The best order of 9 unequal ions in a linear harmonic trap

9 classical particles move on the x axis: 4 of kind A (charge q = 2, trap energy 0.5x²), 3 of kind B (charge q = 3, trap energy 0.5x²) and 2 of kind C (charge q = 6, trap energy 0.5x²). A pair at distance r adds qq′/r. Find the order in the ground state, and enclose its energy E₀.

Bounds, including the cost of other orders, are rounded outwards (lower ones down, upper ones up), and the closest rival's energy down and its slack up. Percentages come from the printed bounds.

Clusters first. Write each trap energy as kx²/2. The k total 9, so Lagrange's identity bounds the trap energy below by Σ_pairs kk′r²/18, and each pair can be minimized alone.
pair | number | energy | best r | minimum
AA | 6 | (1/18)r² + 4/r | 3.302 | 1.8171
AB | 12 | (1/18)r² + 6/r | 3.78 | 2.3811
AC | 8 | (1/18)r² + 12/r | 4.762 | 3.7798
BB | 3 | (1/18)r² + 9/r | 4.327 | 3.1201
BC | 6 | (1/18)r² + 18/r | 5.451 | 4.9529
CC | 1 | (1/18)r² + 36/r | 6.868 | 7.8622
So E₀ ≥ 116.65. The sum of a triple's three such pair energies has the minimum (certified as below) AAA 6.082 (×4), AAB 7.214 (×18), AAC 10.016 (×12), BAB 8.493 (×12), BAC 11.673 (×24), CAC 15.833 (×4), BBB 10.444 (×1), BBC 14.119 (×6), CBC 18.721 (×3). Each pair lies in 7 triples, and dividing the total by 7 gives E₀ ≥ 124.44. The 126 clusters of 4, divided by 21, give 131.01. The 126 clusters of 5, divided by 35, give 136.61.

In a fixed order each pair energy is convex in x′ − x, so it lies above its tangent at trial positions, a constant force qq′/r². The particles then decouple. With G the net force on one from the others, minimizing kx²/2 − Gx gives E ≥ E_trial − Σ (kx − G)²/(2k) for that whole order. Take CBAAAABBC at −5.78, −3.33, −2.02, −1.04, −0.09, 0.86, 2.02, 3.47, 5.91. For each later particle, a row gives the distance, the pair energy and the force on that particle.
C₁ | 2.45, 7.34694, 2.999 | 3.76, 3.19149, 0.849 | 4.74, 2.53165, 0.534 | 5.69, 2.10896, 0.371 | 6.64, 1.80723, 0.272 | 7.8, 2.30769, 0.296 | 9.25, 1.94595, 0.21 | 11.69, 3.07956, 0.263
B₂ | 1.31, 4.58015, 3.496 | 2.29, 2.62009, 1.144 | 3.24, 1.85185, 0.572 | 4.19, 1.43198, 0.342 | 5.35, 1.68224, 0.314 | 6.8, 1.32353, 0.195 | 9.24, 1.94805, 0.211
A₃ | 0.98, 4.08163, 4.165 | 1.93, 2.07254, 1.074 | 2.88, 1.38889, 0.482 | 4.04, 1.48515, 0.368 | 5.49, 1.0929, 0.199 | 7.93, 1.51324, 0.191
A₄ | 0.95, 4.21053, 4.432 | 1.9, 2.10526, 1.108 | 3.06, 1.96078, 0.641 | 4.51, 1.33038, 0.295 | 6.95, 1.72662, 0.248
A₅ | 0.95, 4.21053, 4.432 | 2.11, 2.8436, 1.348 | 3.56, 1.68539, 0.473 | 6, 2, 0.333
A₆ | 1.16, 5.17241, 4.459 | 2.61, 2.29885, 0.881 | 5.05, 2.37624, 0.471
B₇ | 1.45, 6.2069, 4.281 | 3.89, 4.62725, 1.19
B₈ | 2.44, 7.37705, 3.023
particle | G | kx | slack
C₁ | −5.794 | −5.78 | 9.80×10⁻⁵
B₂ | −3.275 | −3.33 | 0.00151
A₃ | −2.134 | −2.02 | 0.00650
A₄ | −0.881 | −1.04 | 0.0126
A₅ | −0.137 | −0.09 | 0.00110
A₆ | 0.825 | 0.86 | 0.000613
B₇ | 1.955 | 2.02 | 0.00211
B₈ | 3.511 | 3.47 | 0.000841
C₉ | 5.93 | 5.91 | 0.000200
The rows' pair energies sum to 24.31947 + 15.43789 + 11.63435 + 11.33357 + 10.73952 + 9.8475 + 10.83415 + 7.37705, and the trap adds 50.72820. The minimum for CBAAAABBC is therefore in [152.226, 152.252].

trial for CBAAAABBC | lower | upper | gap/E₀
equal spacing 1.5 from −6, matched to the equilibrium | 52 | 166 | 75%
equilibrium rounded to 0.1 | 150.7 | 152.4 | 1.1%
equilibrium rounded to 0.01 | 152.226 | 152.252 | 0.017%
equilibrium rounded to 0.001 | 152.250550 | 152.250645 | 6.2×10⁻⁵%
Measured from the final upper bound, the cluster bounds leave 23%, 18%, 14% and 10%.

The closest rival, CBAAABABC, taken at −5.81, −3.35, −2.05, −1.06, −0.12, 0.98, 2.12, 3.42, 5.87, has the unbalanced forces 0.028, −0.034, 0.019, −0.096, 0.097, 0.063, −0.093, 0.029, −0.014, so it can't go below its energy less its slack, 152.777 − 0.018 = 152.759. Certifying all 636 orders (up to reflection) at their equilibria, in interval arithmetic, took 1.6 s. The table has the lowest 14 and the highest two.
rank | order | spacings | E, at least
1 | CBAAAABBC | 2.45, 1.30, 0.99, 0.94, 0.95, 1.16, 1.46, 2.44 | 152.250639
2 | CBAAABABC | 2.45, 1.30, 0.99, 0.95, 1.10, 1.13, 1.30, 2.45 | 152.776
3 | CBAABAABC | 2.45, 1.30, 0.99, 1.09, 1.09, 0.99, 1.30, 2.45 | 152.947
4 | CABAAABBC | 2.30, 1.23, 1.16, 0.95, 0.95, 1.16, 1.46, 2.44 | 153.33
5 | CABAABABC | 2.29, 1.23, 1.16, 0.95, 1.10, 1.13, 1.30, 2.44 | 153.87
6 | CABBAAABC | 2.29, 1.23, 1.31, 1.10, 0.95, 0.99, 1.30, 2.45 | 153.92
7 | CAABAABBC | 2.30, 1.09, 1.12, 1.10, 0.95, 1.16, 1.45, 2.44 | 153.95
8 | CABABAABC | 2.29, 1.23, 1.16, 1.10, 1.09, 0.99, 1.30, 2.45 | 154.06
9 | CAAAABBBC | 2.30, 1.09, 0.98, 0.94, 1.10, 1.31, 1.45, 2.43 | 154.13
10 | CAAABABBC | 2.30, 1.09, 0.98, 1.08, 1.10, 1.16, 1.45, 2.44 | 154.20
11 | CAABABABC | 2.29, 1.09, 1.12, 1.10, 1.10, 1.13, 1.30, 2.44 | 154.50
12 | CAABBAABC | 2.29, 1.09, 1.12, 1.26, 1.09, 0.99, 1.30, 2.45 | 154.73
13 | CAAABBABC | 2.30, 1.09, 0.98, 1.09, 1.26, 1.13, 1.30, 2.44 | 154.79
14 | CABAABBAC | 2.29, 1.23, 1.15, 0.95, 1.10, 1.31, 1.23, 2.29 | 155.03
635 | AABCBCBAA | 1.16, 1.12, 1.58, 1.65, 1.65, 1.58, 1.12, 1.16 | 187.15
636 | AABBCCBAA | 1.17, 1.11, 1.25, 1.58, 2.03, 1.58, 1.11, 1.16 | 188.33
The first equilibrium's energy is at most 152.250640. So 152.250639 ≤ E₀ ≤ 152.250640, and the ground state is CBAAAABBC. Any inequivalent order costs at least 0.52 more, about 0.34% of E₀.